A moment bootstrap for the attractive Hubbard model on the Bernal stack of honeycomb lattices at n = 1

Spin-½ electrons move on an infinite three-dimensional lattice with sites A, B, C and D in each cell. Each cell's bonds, with the far end's cell offset in brackets, are of two types:
  α (in the layers): A–B, C–D, B–A(1,0,0), D–C(1,0,0), B–A(0,1,0), D–C(0,1,0)
  β (between layers): B–C, C–B(0,0,1)
Coordination numbers are 3 for A and D, and 5 for B and C.

  H = −Σ_bonds t T_ij + Σ_sites (U/2) q_i²,

with T_ij = Σ_σ (c†_iσ c_jσ + h.c.) and q_i = n_i − 1. Here t = 1 and U = −4. There is n = 1 electron per site, and e is the ground-state energy per site. Which families of operators raise the lower bound on e most?

Bounds on e are rounded outwards (lower ones down, upper ones up). Gaps and percentages come from the rounded bounds.

For any operators O_a, the matrix ⟨O_a† O_b⟩ is positive semidefinite. The expectation values (moments) of a ground state averaged over the symmetries of H, particle–hole included, obey this. So the least energy of all symmetric moments that do, and that have the given density, is a lower bound, which a sum of squares certifies. Sites are named by position, so B100 is site B of cell (1,0,0). The equations of motion
  [c↑(A110), H] = −[c↑(B010) + c↑(B100) + c↑(B110)] − 4(n↓(A110) − ½) c↑(A110),
  [c↑(B001), H] = −[c↑(C000) + c↑(A001) + c↑(C001) + c↑(A011) + c↑(A101)] − 4(n↓(B001) − ½) c↑(B001)
suggest which O to try.

Positive density matrices on single bonds, kept throughout, give e ≥ −5.1232. At that optimum the amplitudes g = ⟨c†_i↑ c_j↑⟩ around site B have Σg² = 5 × 0.485² ≈ 1.176, above Pauli's limit ⟨n↑⟩(1 − ⟨n↑⟩) = 0.500 × 0.500 ≈ 0.250. Operators are taken from windows: those of radius 0 to 2, counted in bonds, around the sites A000 B000 A010 A100 hold 4, 12 and 41 sites. Taking as O every c_i and c†_i in the largest window gives −3.6461. That optimum has Σg² = 3 × 0.235² + 2 × 0.176² ≈ 0.228. The site is empty, spin up, spin down or doubly occupied with probabilities 0.471, 0.029, 0.029 and 0.471, for which Cauchy–Schwarz allows 0.029(√0.471 + √0.471)² ≈ 0.055, so no state has these moments. Adding b_iσ = (2n_i,−σ − 1)c_iσ gives −3.1060. With windows of radius 0, 1 and 2 this bound is −4.1456, −3.1927 and −3.1060.

Upper bounds come from trial states. Uncorrelated sites, filled at random so as to minimize just the on-site terms, have energy −2. A Hartree–Fock state (densities that differ by up to 1.39 on equivalent sites) gives e ≤ −2.8484. Separate rods holding 3/4 of the bonds, in matrix-product states of bond dimension 50, give e ≤ −2.6938. A gap is the distance from a lower bound to −2.8484, relative to the energy −2 + 2.8484 = 0.8484 gained over the uncorrelated sites.

Each round now tries every remaining family and keeps the best. One-site operators fill the window of radius 2, and the others that of radius 1, which has 11 bonds. Here a pair i, j is a bond; a triple i, j, k is any three connected sites; l is two bonds from i; S is the spin. Adjoints and all spin components are included. The 4-site ρ is the density matrix of the sites B000 C000 D000 A010. A ground state also has ⟨[H, O]⟩ = 0, which is tried for number-conserving O of low degree whose equation needs no new moments. Trials above a size limit were skipped. Each entry is the rise of the rounded lower bound, in percent of the distance 0.2576 from −3.1060 to the upper bound, and 0 stands for anything under 0.05.
family | new moments at first | round 1 | round 2 | round 3 | round 4 | round 5 | round 6
{n_i, n_i², S_i, c†_i c_j} | 193 | 0 | 0 | 0 | 0 | 0.7 | 0
{c_i c_i, c_i c_j} | 60 | 0 | 0 | 0 | 0 | 0 | 0.5
q_i c_j | 92 | 7.5 | 2.9 | 1.7 | 1.5 | kept | kept
S_i c_j | 102 | 7.3 | 6.4 | kept | kept | kept | kept
c†_i c_j c_j | 91 | 2.5 | 1.3 | 0.9 | 0.9 | 9.2 | kept
S_i S_j | 26 | 0 | 0 | 0 | 0 | 0 | 0
{c†_i b_j, b†_i b_j} | 141 | 0 | 0 | 0 | 0 | 0 | 0
S_i b_j | 102 | 7.6 | kept | kept | kept | kept | kept
c†_i c_j c_k | 660 | 0.3 | 0.1 | 1.6 | not tried | not tried | not tried
c_i c_j c_k | 86 | 0 | 0 | 0 | 0 | 0 | 0
S_i c_l | 244 | 0.1 | 2.8 | 2.2 | kept | kept | kept
4-site ρ | 264 | 0 | 0.1 | 0 | 0 | 0 | 0.1
⟨[H, O]⟩ = 0 | 0 | 0.2 | 0.2 | 0.8 | 0.6 | 0.3 | 1.9
Once q_i c_j is in, the gain from c†_i c_j c_j grows from 0.9% to 9.2%. Once S_i b_j is in, the gain from S_i c_l grows from 0.1% to 2.8%.

In the ladder each row adds to those above it. The last columns are some uncertified means at one optimum. Sums and limits use their unrounded values.
added | moments | largest matrix | seconds for this solve alone | lower bound | gap | q_i² on A and D | q_i² on B and C | T_ij on α | T_ij on β | S_i·S_j on β | Σg² | its Cauchy–Schwarz limit
bonds only | 14 | 4 | <0.1 | −5.1232 | 268% | 0.621 | 0.621 | 1.940 | 1.940 | −0.284 | 1.176 | 0.235
c_i | 32 | 41 | <0.1 | −3.6461 | 94% | 0.941 | 0.941 | 0.941 | 0.704 | −0.033 | 0.228 | 0.055
b_i | 83 | 82 | <0.1 | −3.1060 | 30% | 0.815 | 0.721 | 0.823 | 0.672 | −0.093 | 0.183 | 0.201
S_i b_j | 185 | 104 | 0.2 | −3.0863 | 28% | 0.805 | 0.703 | 0.824 | 0.683 | −0.099 | 0.186 | 0.209
S_i c_j | 322 | 126 | 0.3 | −3.0699 | 26% | 0.792 | 0.697 | 0.821 | 0.699 | −0.034 | 0.188 | 0.211
S_i c_l | 690 | 170 | 2 | −3.0642 | 25% | 0.792 | 0.693 | 0.817 | 0.705 | −0.034 | 0.187 | 0.213
q_i c_j | 856 | 192 | 3 | −3.0603 | 25% | 0.791 | 0.697 | 0.815 | 0.699 | −0.034 | 0.186 | 0.211
c†_i c_j c_j | 1042 | 214 | 3 | −3.0365 | 22% | 0.770 | 0.700 | 0.821 | 0.669 | −0.032 | 0.182 | 0.210
⟨[H, O]⟩ = 0 | 1042 | 214 | 4 | −3.0315 | 22% | 0.765 | 0.686 | 0.838 | 0.646 | −0.031 | 0.184 | 0.216
A spin with five neighbours has Σ_j S_i·S_j ≥ −1.75. In the row 'c_i', site B holds a spin with probability 0.058, which allows −0.102, yet the sum is −0.197. The later rows respect this to 0.01 at that site.

From the bound −3.0315 after round 6, leaving out c_i costs 0.1383; b_i costs 0.0924; c†_i c_j c_j costs 0.0279; q_i c_j costs 0.0251; S_i c_j costs 0.0090; ⟨[H, O]⟩ = 0 costs 0.0050; S_i c_l costs 0.0023; S_i b_j costs 0.0015.

The gap 0.1831 of the best bound splits among the terms of H by the difference of their uncertified means:
term | coefficient per site | mean in the bound | in the best trial state | part of the gap
q_i² on A and D | −1 | 0.7655 | 0.7412 | 0.024
q_i² on B and C | −1 | 0.6857 | 0.6431 | 0.043
T_ij on α bonds | −1.5 | 0.8383 | 0.7578 | 0.121
T_ij on β bonds | −0.5 | 0.6457 | 0.6550 | −0.005

Result: −3.0315 ≤ e ≤ −2.8484, a gap of 22%.